Which excitation classes a density-matrix bound needs: H₂CNBr, (8e, 8o)

The model geometry is planar Cs, with these bond lengths in Å: C–N 1.27; N–Br 1.89; C–H1 1.09; C–H2 1.09. Angles: Br–N–C 115°, H1–C–N 126°, H2–C–N 116°. Dihedral: H1–C–N–Br 0°. H is the Coulomb Hamiltonian of 8 electrons in the 8 natural orbitals of a ¹A′ CASSCF/cc-pVDZ solution, with 21 inner orbitals (16 a′, 5 a″) kept full. This finite model is defined by its integrals in double precision, and its lower bounds say nothing about the continuum.

Orbitals (Cs labels; main atomic weights):
1 (a′): σ(C–N, C–H2); H2 1s 26%, N 2p 24%, C 2s 24%
2 (a′): σ(C–N, C–H2); C 2p 47%, N 2p 30%
3 (a′): σ(N–Br); Br 4p 49%, N 2p 46%
4 (a″): π(C–N); N 2p 55%, C 2p 43%
5 (a″): π*(C–N); C 2p 54%, N 2p 43%
6 (a′): σ*(N–Br); Br 4p 45%, N 2p 39%
7 (a′): σ*(C–N, C–H2); C 2s 36%, N 2p 22%, C 2p 16%
8 (a′): σ*(C–H2); H2 1s 42%, C 2p 42%

The determinant Φ with occupations |22220000⟩ lies at −2665.8085 hartree. E is H's lowest singlet eigenvalue, in millihartree (mEh) from there, and −E will be called the correlation energy. If operators are sorted by whether each index is filled or empty in Φ, which classes tighten the lower bound?

Energy bounds are rounded outwards (lower ones down, upper ones up). The gaps and percentages that follow come from the printed numbers.

⟨H⟩ is linear in the one- and two-electron density matrices (the moments), so its minimum under conditions that every state obeys is a lower bound, here certified in interval arithmetic. The minimizing moments are called the optimum. With annihilators a, occupations n = a†a and their total N, ⟨B†B⟩ ≥ 0 for any linear combination B of monomials aa (D), a†a† (Q) or a†a (G). For aaa (T1) or a†aa (T2), the three-electron terms cancel in ⟨B†B + BB†⟩ ≥ 0. The moments are spin-invariant, and obey the sum rules ⟨X(N − 8)⟩ = ⟨XS_z⟩ = 0 for X = 1 or a†a.

Full CI (924 ¹A′ functions) gives a state Ψ with the leading weights |22220000⟩ 0.921, |22202000⟩ 0.026, |22020200⟩ 0.020, |22111100⟩ 0.0048, |12211010⟩ 0.0040, |21211010⟩ 0.0033 and occupations 1.982, 1.977, 1.949, 1.928, 0.072, 0.052, 0.022, 0.018. Ψ proves E ≤ −124.305 and is numerically exact, so a lower bound's gap to that is its own slack. DQG gives E ≥ −136.10 in 0.3 s, a gap of 11.795 mEh, or 9.5% of the correlation energy.

Write o for an annihilator on the filled orbitals 1, 2, 3 and 4, and v for one on the empty 5, 6, 7 and 8. The column Φ has ⟨B†B⟩, or ⟨B†B + BB†⟩, in Φ for a monomial B on distinct spin orbitals. Moments are uncertified. Barring one class of monomials from the B of DQG gives:
class | monomials | Φ | E ≥ without it | factor on the gap
oo (D) | C(8,2) = 28 | 1 | −140.08 | ×1.34
ov (D) | 8×8 = 64 | 0 | −137.31 | ×1.10
vv (D) | C(8,2) = 28 | 0 | −140.17 | ×1.35
o†o† (Q) | C(8,2) = 28 | 0 | −140.21 | ×1.35
o†v† (Q) | 8×8 = 64 | 0 | −136.64 | ×1.05
v†v† (Q) | C(8,2) = 28 | 1 | −140.19 | ×1.35
o†o (G) | 8×8 = 64 | 0 | −236.3 | ×9.50
o†v (G) | 8×8 = 64 | 0 | −629 | ×42.8
v†o (G) | 8×8 = 64 | 1 | −602 | ×40.5
v†v (G) | 8×8 = 64 | 0 | −280.5 | ×13.2

Without vv, the optimum violates D, for example on orbitals 4 [π(C–N)], 5 [π*(C–N)] and 8 [σ*(C–H2)]. Take B₁ = a₄↓a₄↑, B₂ = a₅↓a₅↑ and B₃ = a₈↓a₈↑.
rounded mean of | Ψ | optimum
B₁†B₁ = n₄↑n₄↓ | 0.956 | 0.953
B₂†B₂ = n₅↑n₅↓ | 0.028 | 0.032
B₃†B₃ = n₈↑n₈↓ | 0.005 | 0.004
B₁†B₂ = a†₄↑a†₄↓a₅↓a₅↑ | −0.161 | −0.176
B₁†B₃ = a†₄↑a†₄↓a₈↓a₈↑ | −0.003 | −0.019
B₂†B₃ = a†₅↑a†₅↓a₈↓a₈↑ | 0.001 | −0.012
For B = B₁ + 4B₂ + 4B₃, the last column gives ⟨B†B⟩ = 0.953 + 16×0.032 + 16×0.004 − 8×0.176 − 8×0.019 − 32×0.012 = −0.415, against 0.204 in Ψ.

Without o†o†, the optimum violates Q, for example on orbitals 1 [σ(C–N, C–H2)], 4 [π(C–N)] and 5 [π*(C–N)]. Take B₁ = a†₅↑a†₅↓, B₂ = a†₄↑a†₄↓ and B₃ = a†₁↑a†₁↓.
rounded mean of | Ψ | optimum
B₁†B₁ = (1−n₅↑)(1−n₅↓) = 1 − n₅↑ − n₅↓ + n₅↑n₅↓ | 0.956 | 0.953
B₂†B₂ = (1−n₄↑)(1−n₄↓) = 1 − n₄↑ − n₄↓ + n₄↑n₄↓ | 0.028 | 0.030
B₃†B₃ = (1−n₁↑)(1−n₁↓) = 1 − n₁↑ − n₁↓ + n₁↑n₁↓ | 0.004 | 0.004
B₁†B₂ = a₅↓a₅↑a†₄↑a†₄↓ = a†₄↑a†₄↓a₅↓a₅↑ | −0.161 | −0.172
B₁†B₃ = a₅↓a₅↑a†₁↑a†₁↓ = a†₁↑a†₁↓a₅↓a₅↑ | −0.014 | −0.054
B₂†B₃ = a₄↓a₄↑a†₁↑a†₁↓ = a†₁↑a†₁↓a₄↓a₄↑ | 0.003 | −0.002
For B = B₁ + 4B₂ + 4B₃, the last column gives ⟨B†B⟩ = 0.953 + 16×0.030 + 16×0.004 − 8×0.172 − 8×0.054 − 32×0.002 = −0.375, against 0.164 in Ψ.

Without o†v, the optimum violates G, for example on orbitals 2 [σ(C–N, C–H2)], 3 [σ(N–Br)], 6 [σ*(N–Br)] and 7 [σ*(C–N, C–H2)]. Take B₁ = a†₆↑a₃↑, B₂ = a†₃↓a₆↓ and B₃ = a†₂↑a₇↑.
rounded mean of | Ψ | optimum
B₁†B₁ = n₃↑(1−n₆↑) = n₃↑ − n₃↑n₆↑ | 0.973 | 0.854
B₂†B₂ = (1−n₃↓)n₆↓ = n₆↓ − n₃↓n₆↓ | 0.025 | 0.118
B₃†B₃ = (1−n₂↑)n₇↑ = n₇↑ − n₂↑n₇↑ | 0.005 | 0.070
B₁†B₂ = a†₃↑a₆↑a†₃↓a₆↓ = a†₃↑a†₃↓a₆↓a₆↑ | −0.144 | −0.319
B₁†B₃ = a†₃↑a₆↑a†₂↑a₇↑ = −a†₂↑a†₃↑a₇↑a₆↑ | −0.016 | −0.237
B₂†B₃ = a†₆↓a₃↓a†₂↑a₇↑ = −a†₂↑a†₆↓a₇↑a₃↓ | 0.005 | 0.003
For B = B₁ + 2B₂ + 2B₃, the last column gives ⟨B†B⟩ = 0.854 + 4×0.118 + 4×0.070 − 4×0.319 − 4×0.237 + 8×0.003 = −0.594, against 0.493 in Ψ.

Now add one three-index class to DQG. An eigenvalue is the least value of a condition's mean square over B with coefficients of norm 1, here at the DQG optimum (– if above −10⁻⁵).
class | monomials | Φ | eigenvalue | E ≥ | gap closed
ooo (T1) | C(8,3) = 56 | 1 | – | −136.10 | 0%
oov (T1) | C(8,2)×8 = 224 | 0 | −0.0055 | −131.52 | 39%
ovv (T1) | 8×C(8,2) = 224 | 0 | −0.0054 | −132.24 | 33%
vvv (T1) | C(8,3) = 56 | 1 | – | −136.10 | 0%
o†oo (T2) | 8×C(8,2) = 224 | 0 | −0.0030 | −135.98 | 1.0%
o†ov (T2) | 8×8×8 = 512 | 0 | −0.0054 | −132.46 | 31%
o†vv (T2) | 8×C(8,2) = 224 | 1 | – | −136.10 | 0%
v†oo (T2) | 8×C(8,2) = 224 | 1 | – | −136.10 | 0%
v†ov (T2) | 8×8×8 = 512 | 0 | −0.0055 | −132.27 | 32%
v†vv (T2) | 8×C(8,2) = 224 | 0 | −0.0027 | −136.04 | 0.5%

Within oov, the DQG optimum violates T1, for example on orbitals 3 [σ(N–Br)], 4 [π(C–N)], 5 [π*(C–N)] and 6 [σ*(N–Br)]. Take B₁ = a₅↑a₃↓a₃↑ and B₂ = a₆↑a₄↓a₃↑ (braces are anticommutators).
rounded mean of | Ψ | DQG
{B₁†, B₁} = n₃↑n₃↓n₅↑ + (1−n₃↑)(1−n₃↓)(1−n₅↑) = 1 − n₃↑ − n₃↓ − n₅↑ + n₃↑n₃↓ + n₃↑n₅↑ + n₃↓n₅↑ | 0.0528 | 0.0554
{B₂†, B₂} = n₃↑n₄↓n₆↑ + (1−n₃↑)(1−n₄↓)(1−n₆↑) | 0.0019 | 0.0006
{B₁†, B₂} = [n₃↑ + (1−n₃↑)]a†₃↓a†₅↑a₆↑a₄↓ = a†₃↓a†₅↑a₆↑a₄↓ | −0.0072 | −0.0130
In the last column the cross term's size exceeds the Cauchy–Schwarz limit √(0.0554×0.0006) = 0.0058. For B = B₁ + 3B₂, ⟨B†B + BB†⟩ = 0.0554 + 9×0.0006 − 6×0.0130 = −0.0172, against 0.0267 in Ψ. Alone, this 2×2 block gives E ≥ −135.98, closing 1.0% of the gap.

Two classes in the same B also bring their cross terms. The best six of the 21 pairs within T1 or T2:
pair | their separate shares | E ≥ | gap closed
o†ov with v†vv | 31% and 0.5% | −129.09 | 59%
o†oo with v†ov | 1.0% and 32% | −129.28 | 58%
oov with ovv | 39% and 33% | −129.61 | 55%
o†ov with v†ov | 31% and 32% | −130.40 | 48%
oov with vvv | 39% and 0% | −130.64 | 46%
ooo with ovv | 0% and 33% | −130.73 | 46%

Across o†ov and v†vv, the DQG optimum violates T2, for example on orbitals 3 [σ(N–Br)], 4 [π(C–N)], 5 [π*(C–N)] and 6 [σ*(N–Br)]. Take B₁ = a†₆↓a₆↑a₅↑ and B₂ = a†₄↓a₆↑a₃↑.
rounded mean of | Ψ | DQG
{B₁†, B₁} = n₅↑n₆↑(1−n₆↓) + (1−n₅↑)(1−n₆↑)n₆↓ = n₆↓ + n₅↑n₆↑ − n₅↑n₆↓ − n₆↑n₆↓ | 0.0025 | 0.0002
{B₂†, B₂} = n₃↑(1−n₄↓)n₆↑ + (1−n₃↑)n₄↓(1−n₆↑) | 0.0009 | 0.0002
{B₁†, B₂} = [n₆↑ + (1−n₆↑)]a†₄↓a†₅↑a₆↓a₃↑ = a†₄↓a†₅↑a₆↓a₃↑ | 0.0003 | 0.0021
In the last column the cross term's size exceeds the Cauchy–Schwarz limit √(0.0002×0.0002) = 0.0002. For B = B₁ − B₂, ⟨B†B + BB†⟩ = 0.0002 + 0.0002 − 2×0.0021 = −0.0038, against 0.0028 in Ψ. Alone, this 2×2 block gives E ≥ −136.02, closing 0.7% of the gap.

Across o†oo and v†ov, the DQG optimum violates T2, for example on orbitals 3 [σ(N–Br)], 4 [π(C–N)], 5 [π*(C–N)] and 6 [σ*(N–Br)]. Take B₁ = a†₄↓a₃↓a₃↑ and B₂ = a†₅↑a₆↑a₃↑.
rounded mean of | Ψ | DQG
{B₁†, B₁} = n₃↑n₃↓(1−n₄↓) + (1−n₃↑)(1−n₃↓)n₄↓ = n₄↓ + n₃↑n₃↓ − n₃↑n₄↓ − n₃↓n₄↓ | 0.0529 | 0.0571
{B₂†, B₂} = n₃↑(1−n₅↑)n₆↑ + (1−n₃↑)n₅↑(1−n₆↑) | 0.0021 | 0.0005
{B₁†, B₂} = [n₃↑ + (1−n₃↑)]a†₃↓a†₅↑a₆↑a₄↓ = a†₃↓a†₅↑a₆↑a₄↓ | −0.0072 | −0.0130
In the last column the cross term's size exceeds the Cauchy–Schwarz limit √(0.0571×0.0005) = 0.0053. For B = B₁ + 3B₂, ⟨B†B + BB†⟩ = 0.0571 + 9×0.0005 − 6×0.0130 = −0.0164, against 0.0286 in Ψ. Alone, this 2×2 block gives E ≥ −135.95, closing 1.3% of the gap.

From the best pair, classes are added according to the eigenvalue that they expose at the last optimum.
added | eigenvalue | spin-adapted operators | E ≥ | gap over −E | DQG gap closed | seconds
o†ov, v†vv | −0.0076 | 280 | −129.09 | 3.8% | 59% | 0.6
v†oo | −0.0031 | 368 | −127.40 | 2.5% | 74% | 0.8
v†ov | −0.0016 | 560 | −125.960 | 1.3% | 86% | 1.9
o†oo | −0.00052 | 648 | −125.213 | 0.73% | 92% | 2.9
o†vv | −0.00016 | 736 | −124.843 | 0.43% | 95% | 3.4
ooo, oov, ovv, vvv | not calculated | 960 | −124.842 | 0.43% | 95% | 5.4

With 29% of the operators, o†ov and v†vv bring 62% of what all of T1 and T2 bring.